Free energy of the Ising antiferromagnet in a field on the CdSO₄ net

The infinite CdSO₄ net has sites A and B in each cell (x,y,z). The bonds are A–A(0,1,0), A–B, A–B(0,0,−1), B–B(1,0,0) and their translates, where a bare letter means cell 0. Each site has a spin + or −, and δᵢⱼ is 1 for equal spins and 0 otherwise, while uᵢ is 1 for + and 0 for −. The Boltzmann weight has a factor (1/2)^δᵢⱼ for each bond and (5/3)^uᵢ for each site. Up to a shift of the energy's zero, that is H = −ΣJσᵢσⱼ − hΣσᵢ with βJ = −0.347 and βh = 0.255. Z sums these weights on a box of N sites with free boundaries. Bound p = lim (ln Z)/N, which is −βf per site.

Bounds are rounded outwards (lower ones down, upper ones up), and the gaps between them come from the printed numbers.

Label sublattices by x + y mod 2, and give the states +, − independent probabilities (11/12, 1/12) on A₀ and B₁; (1/7, 6/7) on A₁ and B₀. By Gibbs–Bogoliubov, p is at least any state's entropy plus its mean log weight, here 0.3485 + (17/42) ln(1/2) + (89/168) ln(5/3), so p ≥ 0.3385.

Order the sites by z, then y, then x, then letter, and write the weight as a product of one factor W per site, which depends on that site and on a few earlier ones, its shield. Summing over the last site turns its W into a number R(shield), and so on backwards, so each site multiplies Z by between min R and max R. Moving a positive factor from some sites in one W to their translates in another leaves p unchanged, and can make R more even. Each site is numbered 0, and its shield 1, 2, … is the first k of its list.
A: A(0,−1,0), B(0,0,−1), B(−1,0,0), B(0,1,−1), B(0,2,−1), B(0,−1,0), A(1,−1,0), B(1,0,−1), B(0,3,−1), B(1,1,−1), B(1,−1,0), A(−1,0,0), B(−1,1,−1)
B: A, B(−1,0,0), B(0,−1,0), A(1,−1,0), B(1,0,−1), B(1,−1,0), B(1,1,−1), B(0,−2,0), A(2,−1,0), B(2,0,−1), B(2,−1,0), B(2,1,−1), B(1,−2,0)

With nothing moved, only the sites that interact with site 0 matter.
A: W = (1/2)^(δ₀₁ + δ₀₂) · (5/3)^u₀, so R(++) = 5/12 + 1 = 17/12, R(+−) = R(−+) = 5/6 + 1/2 = 4/3, R(−−) = 5/3 + 1/4 = 23/12.
B: W = (1/2)^(δ₀₁ + δ₀₂) · (5/3)^u₀, so R(++) = 5/12 + 1 = 17/12, R(+−) = R(−+) = 5/6 + 1/2 = 4/3, R(−−) = 5/3 + 1/4 = 23/12.
Hence 4/3 × 4/3 ≤ e^(2p) ≤ 23/12 × 23/12, and 0.287 ≤ p ≤ 0.651.

At k = 2, move factors from 1 of A to 0 of A; 2 of A to 0 of B; 1 of B to 0 of A and 2 of B to 0 of B.
A: W = (1/2)^(δ₀₁ + δ₀₂) · (5/3)^u₀ · (9/10)^(2u₀ − u₁ − u₂), so R(++) = 5/12 + 100/81 = 535/324, R(+−) = R(−+) = 3/4 + 5/9 = 47/36, R(−−) = 27/20 + 1/4 = 8/5.
B: W = (1/2)^(δ₀₁ + δ₀₂) · (5/3)^u₀ · (9/10)^(2u₀ − u₁ − u₂), so R(++) = 5/12 + 100/81 = 535/324, R(+−) = R(−+) = 3/4 + 5/9 = 47/36, R(−−) = 27/20 + 1/4 = 8/5.
Hence 47/36 × 47/36 ≤ e^(2p) ≤ 535/324 × 535/324, and 0.266 ≤ p ≤ 0.502.

At k = 3, move factors from 1,2 of B to 0,3 of A; 1 of A to 0 of A; 2 of A to 0 of B; 1 of B to 0 of A and 2 of B to 0 of B.
A: W = (1/2)^(δ₀₁ + δ₀₂) · (5/3)^u₀ · (5/4)^δ₀₃ · (9/10)^(u₀ − u₁ − u₂) · (10/11)^u₀, so R(+++) = 0.526 + 1.235 = 1.761, R(++−) = 0.421 + 1.543 = 1.964, R(+−+) = R(−++) = 0.947 + 0.556 = 1.503, R(+−−) = R(−+−) = 0.758 + 0.694 = 1.452, R(−−+) = 1.705 + 0.250 = 1.955, R(−−−) = 1.3636 + 0.3125 ≈ 1.676.
B: W = (1/2)^(δ₀₁ + δ₀₂) · (5/3)^u₀ · (4/5)^δ₁₂ · (9/10)^u₀ · (11/10)^(−u₀ + u₁ + u₂), so R(+++) = R(++−) = 33/100 + 121/125 = 649/500, R(−−+) = R(−−−) = 12/11 + 1/5 = 71/55, and otherwise R = 13/10.
Hence, rounding outwards, 1.452 × 71/55 ≤ e^(2p) ≤ 1.965 × 13/10, and 0.314 ≤ p ≤ 0.469.

At k = 4, move factors from 1,2 of A to 0,4 of A; 1,2 of B to 0,3 of A; 1 of A to 0 of A; 2 of A to 0 of B; 1 of B to 0 of A and 2 of B to 0 of B.
A: W = (1/2)^(δ₀₁ + δ₀₂) · (5/3)^u₀ · (9/8)^(δ₀₄ − δ₁₂) · (5/4)^δ₀₃ · (9/10)^(u₀ − u₁ − u₂) · (10/11)^u₀, so R(++++) = 1.623, R(+++−) = 1.702, R(++−+) = 1.793, R(++−−) = 1.917, R(+−++) = R(−+++) = 1.621, R(+−+−) = R(−++−) = 1.572, R(+−−+) = R(−+−+) = 1.547, R(+−−−) = R(−+−−) = 1.539, R(−−++) = 1.705 + 0.222 = 1.927, R(−−+−) = 1.765, R(−−−+) = 1.641, R(−−−−) = 1.212 + 0.313 = 1.525.
B: W = (1/2)^(δ₀₁ + δ₀₂) · (5/3)^u₀ · (4/5)^δ₁₂ · (9/10)^u₀ · (11/10)^(−u₀ + u₁ + u₂), so R(++++) = R(+++−) = R(++−+) = R(++−−) = 33/100 + 121/125 = 649/500, R(−−++) = R(−−+−) = R(−−−+) = R(−−−−) = 12/11 + 1/5 = 71/55, and otherwise R = 13/10.
Hence, rounding outwards, 1.524 × 71/55 ≤ e^(2p) ≤ 1.927 × 13/10, and 0.338 ≤ p ≤ 0.460.

Next, arbitrary moved factors are optimized for each side separately, the lower one by a local search. The upper bound is then the Markov entropy decomposition, which replaces the entropy per site by that of a site given its shield. Gaps are relative to Δ = p − 0.2554, the gain over uniformly random states, which is 0.133 at the midpoint of the best bounds.
k | shield states | p ≥ | p ≤ | gap/Δ | time
2 | 8 | 0.297 | 0.487 | 143% | 0.08 s
3 | 16 | 0.334 | 0.463 | 97% | 0.09 s
4 | 32 | 0.355 | 0.428 | 55% | 0.1 s
5 | 64 | 0.369 | 0.417 | 36% | 0.1 s
7 | 256 | 0.370 | 0.409 | 29% | 0.2 s
9 | 1,024 | 0.374 | 0.404 | 23% | 0.8 s
11 | 4,096 | 0.376 | 0.401 | 19% | 3 s
13 | 16,384 | 0.377 | 0.399 | 17% | 32 s

The table's lower bounds first beat the product state's at k = 4. The Bethe approximation, 0.3841, is not excluded by the bounds. At k = 7, the upper bound is 0.651 with nothing moved, 0.487 with one-site factors, 0.411 with pairs and 0.409 with triples, as with all factors.

The local distribution that attains the k = 13 upper bound has, uncertified, ⟨δᵢⱼ⟩ = 0.282 and ⟨uᵢ⟩ = 0.537, against 0.202 and 0.530 in the product state. With the weight (5/3)^(uᵢ) changed to w^(uᵢ), w = 10/9 gives p ≤ 0.188 and w = 5/2 gives p ≤ 0.624. As p is convex in ln w, with slope ⟨uᵢ⟩, chords to p ≥ 0.377 prove 0.46 ≤ ⟨uᵢ⟩ ≤ 0.61, averaged over sites.